Contact forces on a line: energy bounds for AAB, AAC and AABC with masses 2 : 1 : 2

Particles on a continuous line, at zero total momentum, have H = Σpᵢ²/2mᵢ − Σgᵢⱼ δ(xᵢ − xⱼ), with ħ = 1, masses m_A = 2, m_B = 1 and m_C = 2, and couplings g_AA = 2, g_AB = 3, g_AC = 3 and g_BC = 3. Like particles are bosons. Bound the bottom E of the spectrum of AAB, AAC and AABC, and test its stability.

Bounds given as decimals are rounded outwards (lower ones down, upper ones up), and decimal values of ε down. Percentages come from the printed numbers.

Pairs. If the kinetic energy is shared out as Σaᵢⱼpᵢⱼ², with pᵢⱼ conjugate to xᵢ − xⱼ, each attractive pair contributes at least −g²/4a. With μ the reduced mass, the naive a = 1/[2μ(N − 1)], for N particles, drops the pairs' overall motion, and Hall and Post's a = (mᵢ + mⱼ)/(2μΣm) does not. Their optimized version also mixes spectators' momenta into each pᵢⱼ (particles are numbered alphabetically). Percentages are gaps to the best upper bound, relative to its size.
For AAB, the attractive pairs AA and AB get a = (1/4, 3/8) and E ≥ −4 + 2 × (−6) = −16 (49%), or a = (2/5, 9/20) and E ≥ −5/2 + 2 × (−5) = −25/2 (17%). With p₁₂ = (p₁ − p₂)/2 and p₁₃ = (p₁ − p₃)/2 + (1/14)p₂, the shares can be a = (0.3140, 0.5061), rounded down, and E ≥ −12.08 (13%).
For AAC, the attractive pairs AA and AC get a = (1/4, 1/4) and E ≥ −4 + 2 × (−9) = −22 (53%), or a = (1/3, 1/3) and E ≥ −3 + 2 × (−27/4) = −33/2 (15%). With p₁₂ = (p₁ − p₂)/2 and p₁₃ = (p₁ − p₃)/2 − (1/14)p₂, the shares can be a = (0.2600, 0.3675), rounded down, and E ≥ −16.10 (12%).
For AABC, the attractive pairs AA, AB, AC and BC get a = (1/6, 1/4, 1/6, 1/4) and E ≥ −6 + 2 × (−9) + 2 × (−27/2) − 9 = −60 (82%), or a = (2/7, 9/28, 2/7, 9/28) and E ≥ −7/2 + 2 × (−7) + 2 × (−63/8) − 7 = −161/4 (22%). With p₁₂ = (p₁ − p₂)/2, p₁₃ = (p₁ − p₃)/2 + (1/10)p₂ + (3/25)p₄, p₁₄ = (p₁ − p₄)/2 − (1/18)p₂ − (1/36)p₃ and p₃₄ = (p₃ − p₄)/2 − (7/48)(p₁ + p₂), the shares can be a = (0.20739, 0.34420, 0.29557, 0.35354), rounded down, and E ≥ −39.49 (20%).

Orderings. Cut space into the orderings of the particles, and split each contact's g into shares y and y′ for the two orderings that meet there. In one ordering, give the particles numbers u that step up by y from left to right. Completing the squares |∂ᵢΨ + 2mᵢuᵢΨ|², with Σmu shifted to 0, absorbs those shares and leaves the energy ε = −2[Σmu² − (Σmu)²/Σm], so E ≥ min ε. One choice is y = g/2. Another is Barta's, 2mᵢuᵢ = −∂ᵢ ln ψ for ψ = exp(−Σκᵢⱼ|xᵢ − xⱼ|) with κ = μg, and then ε is ψ's local energy. Mirror images are counted together.
For AAB, κ = 2 (AA) and 2 (AB).
ordering | ε for y = g/2 | 2mu from ψ | its ε
AAB | −42/5 | −4, 0, 4 | −12
ABA | −18 | −4, 0, 4 | −8
Halving is limited by ABA, where u = (0, 3/2, 3) and E ≥ −2[81/4 − (15/2)²/5] = −18 (68%). Barta's choice is limited by AAB, and gives E ≥ −12 (12%).
For AAC, κ = 2 (AA) and 3 (AC).
ordering | ε for y = g/2 | 2mu from ψ | its ε
AAC | −38/3 | −5, −1, 6 | −31/2
ACA | −18 | −5, 0, 5 | −25/2
Halving is limited by ACA, where u = (0, 3/2, 3) and E ≥ −2[45/2 − 9²/6] = −18 (25%). Barta's choice is limited by AAC, and gives E ≥ −31/2 (7.7%).
For AABC, κ = 2 (AA), 2 (AB), 3 (AC) and 2 (BC).
ordering | ε for y = g/2 | 2mu from ψ | its ε
AABC | −251/7 | −7, −3, 2, 8 | −65/2
AACB | −185/7 | −7, −3, 4, 6 | −73/2
ABAC | −306/7 | −7, −2, 1, 8 | −61/2
ABCA | −306/7 | −7, −2, 2, 7 | −55/2
ACAB | −234/7 | −7, −2, 3, 6 | −67/2
BAAC | −174/7 | −6, −3, 1, 8 | −73/2
Halving is limited by ABAC, where u = (0, 3/2, 3, 9/2) and E ≥ −2[243/4 − (33/2)²/7] = −306/7 (32%). Barta's choice is limited by AACB, and gives E ≥ −73/2 (10%).

Best shares. Maximizing min ε, with y + y′ ≥ g at each contact, is a convex problem, whose solution is rounded here. The last column compares its multipliers with the orderings' probabilities in the best one-term trial state, each rounded so that they add up to 1. For AAB:
ordering | y | ε | probability
AAB | 1, 1.84 | −10.77 | 0.712 / 0.683
ABA | 1.16, 1.16 | −10.77 | 0.288 / 0.317
So E ≥ −10.77, and with six decimals in y, E ≥ −10.763 (0.45%, 0.06 s).
For AAC:
ordering | y | ε | probability
AAC | 1, 1.658 | −14.42 | 0.651 / 0.634
ACA | 1.342, 1.342 | −14.41 | 0.349 / 0.366
So E ≥ −14.42, and with six decimals in y, E ≥ −14.415 (0.14%, 0.01 s).
For AABC:
ordering | y | ε | probability
AABC | 1, 1.659, 1.149 | −33.10 | 0.132 / 0.131
AACB | 1, 1.664, 1.851 | −33.09 | 0.193 / 0.185
ABAC | 0.948, 1.341, 1.626 | −33.10 | 0.139 / 0.143
ABCA | 1.004, 1.5, 1.374 | −33.10 | 0.146 / 0.159
ACAB | 1.321, 1.336, 1.996 | −33.10 | 0.201 / 0.201
BAAC | 2.052, 1, 1.679 | −33.09 | 0.189 / 0.181
So E ≥ −33.10, and with six decimals in y, E ≥ −33.092 (0.16%, 0.03 s).

Upper bounds. The state exp(−Σ c × gap between neighbours) is continuous if each rate c depends only on the two groups that the gap separates, and an ordering then has weight Π1/c, as does its mirror image.
For AAB, ψ has c = 4 (A|AB) and 4 (B|AA), and the weighted mean of its ε gives E ≤ −32/3. Rates (4.1, 3.8) give −10.701, and a sum of six such terms gives −10.715 (0.2 s).
For AAC, ψ has c = 5 (A|AC) and 6 (C|AA), and the weighted mean of its ε gives E ≤ −115/8. Rates (5.1, 5.9) give −14.389, and a sum of six such terms gives −14.395 (0.2 s).
For AABC, ψ has c = 7 (A|ABC), 6 (B|AAC), 8 (C|AAB), 10 (AA|BC) and 9 (AB|AC), and the weighted mean of its ε gives E ≤ −32.95. Rates (7.2, 5.7, 8, 9.9, 9.1) give −33.017, and a sum of six such terms gives −33.040 (1.9 s).

Result. The same method bounds the fragments, whose energies are the break-up thresholds. For AAB, −10.763 ≤ E ≤ −10.715. The thresholds obey E(AB) ≥ −3 and E(AA) ≥ −2, so AAB is stable by at least 7.7. For AAC, −14.415 ≤ E ≤ −14.395. The thresholds obey E(AC) ≥ −9/2 and E(AA) ≥ −2, so AAC is stable by at least 9.8. For AABC, −33.092 ≤ E ≤ −33.040. The thresholds obey E(AAC) ≥ −14.415, E(ABC) ≥ −13.946, E(AAB) ≥ −10.763 and E(AC) + E(AB) ≥ −7.500, and the rest are no lower than the last, so AABC is stable by at least 18.